A two-dimensional donor with Rashba and Dresselhaus couplings, in a Zeeman field

In effective atomic units, H = ½p² + 2σ_xp_y − 0.1σ_z − 1/r, with Pauli matrices σ. The Rashba and Dresselhaus constants are 1 and 1, with x along [110]. Enclose E, the second level with J_z = L_z + σ_z/2 ≡ 1/2 mod 2, in the 2D continuum.

Bounds, including intermediate ones, are rounded outwards (lower ones down, upper ones up). Gaps and percentages come from the printed numbers.

Without the attraction, H₀ has the lowest band ½p² − √((2p_y)² + 0.1²). At its minimum the spin makes an angle with the field whose cosine is 0.025, and the energy is E₀ = −2²/2 − 0.1²/8 = −2.00125.

Giving 0.125p² to the attraction puts its second level in this sector, n = 3/2, at −(2/9)/0.25. Then the band of H₀ − 0.125p² starts at −2²/1.5 − 0.75·0.1²/8 ≥ −2.6677. Together, E ≥ −3.5566.

To prove E ≥ ε, show that H − ε has at most one negative eigenvalue. For a share t of the kinetic energy, write H − ε = [t(p² + λ²)/2 − 1/r] + W. The bracket is diagonal in the Sturmians, which are Coulomb functions with the common exponent λ and ⟨1/r⟩ = 1. Its entries are tλn − 1, with n = radial nodes + |m| + ½, so only the first few are negative. If W ≥ 0, then W ≥ WP(PWP)⁻¹PW for any projector P (Aronszajn), and with P on a few Sturmians that leaves a finite matrix.

Now P takes all Sturmians with n ≤ N. The upper bound is Rayleigh–Ritz's in the same shells, with its own λ, and both are checked in interval arithmetic.
N | functions | λ | t | lower | upper | gap/binding | seconds, given λ
3/2 | 4 | 2.4 | 0.19 | −3.02 | −0.3 | 12 | 0.01
5/2 | 9 | 2.4 | 0.15 | −2.79 | −1.0 | 7.9 | 0.01
9/2 | 25 | 2.4 | 0.096 | −2.51 | −1.82 | 3.1 | 0.01
13/2 | 49 | 2 | 0.088 | −2.39 | −2.07 | 1.4 | 0.01
19/2 | 100 | 2 | 0.068 | −2.287 | −2.184 | 0.46 | 0.02
27/2 | 196 | 2 | 0.057 | −2.239 | −2.2175 | 0.095 | 0.05
39/2 | 400 | 2 | 0.054 | −2.22722 | −2.22585 | 0.0061 | 0.2
49/2 | 625 | 2 | 0.054 | −2.22653 | −2.22642 | 4.9e-4 | 0.5
The binding energy obeys 0.22517 ≤ E₀ − E ≤ 0.22528, and relative gaps use its lower end. The earlier lower bound falls short of the best upper one by 591% (shared kinetic energy).

Keeping only the lowest angular momenta, at N = 27/2 and the same λ, with t searched afresh:
max abs(m) | its weight in ψ at N = 49/2 (uncertified) | lower | upper
0 | 0.1091 | −3.8 | −0.3
1 | 0.1324 | −3.06 | −1.38
2 | 0.1287 | −2.76 | −1.86
3 | 0.1242 | −2.61 | −2.04
4 | 0.1232 | −2.52 | −2.130

The best Ritz function's moments (uncertified) are ⟨1/r⟩ ≈ 0.453, ⟨r⟩ ≈ 3.24, ⟨σ_xp_y⟩ ≈ −1.99 and ⟨σ_z⟩ ≈ 0.0562.

Other levels, bounded the same way:
sector | level | lower | upper | level − E ≥ | ≤
J_z ≡ −1/2 mod 2 | 1 | −3.96594 | −3.96593 | −1.73952 | −1.73940
J_z ≡ 1/2 mod 2 | 1 | −4.03663 | −4.03662 | −1.81021 | −1.81009

Varying a factor on the coupling:
factor | E₀ | binding at least | at most
0.3 | −349/1800 | 0.25586 | 0.25587
0.7 | −0.9826 | 0.22944 | 0.22946
1 | −2.00125 | 0.22517 | 0.22528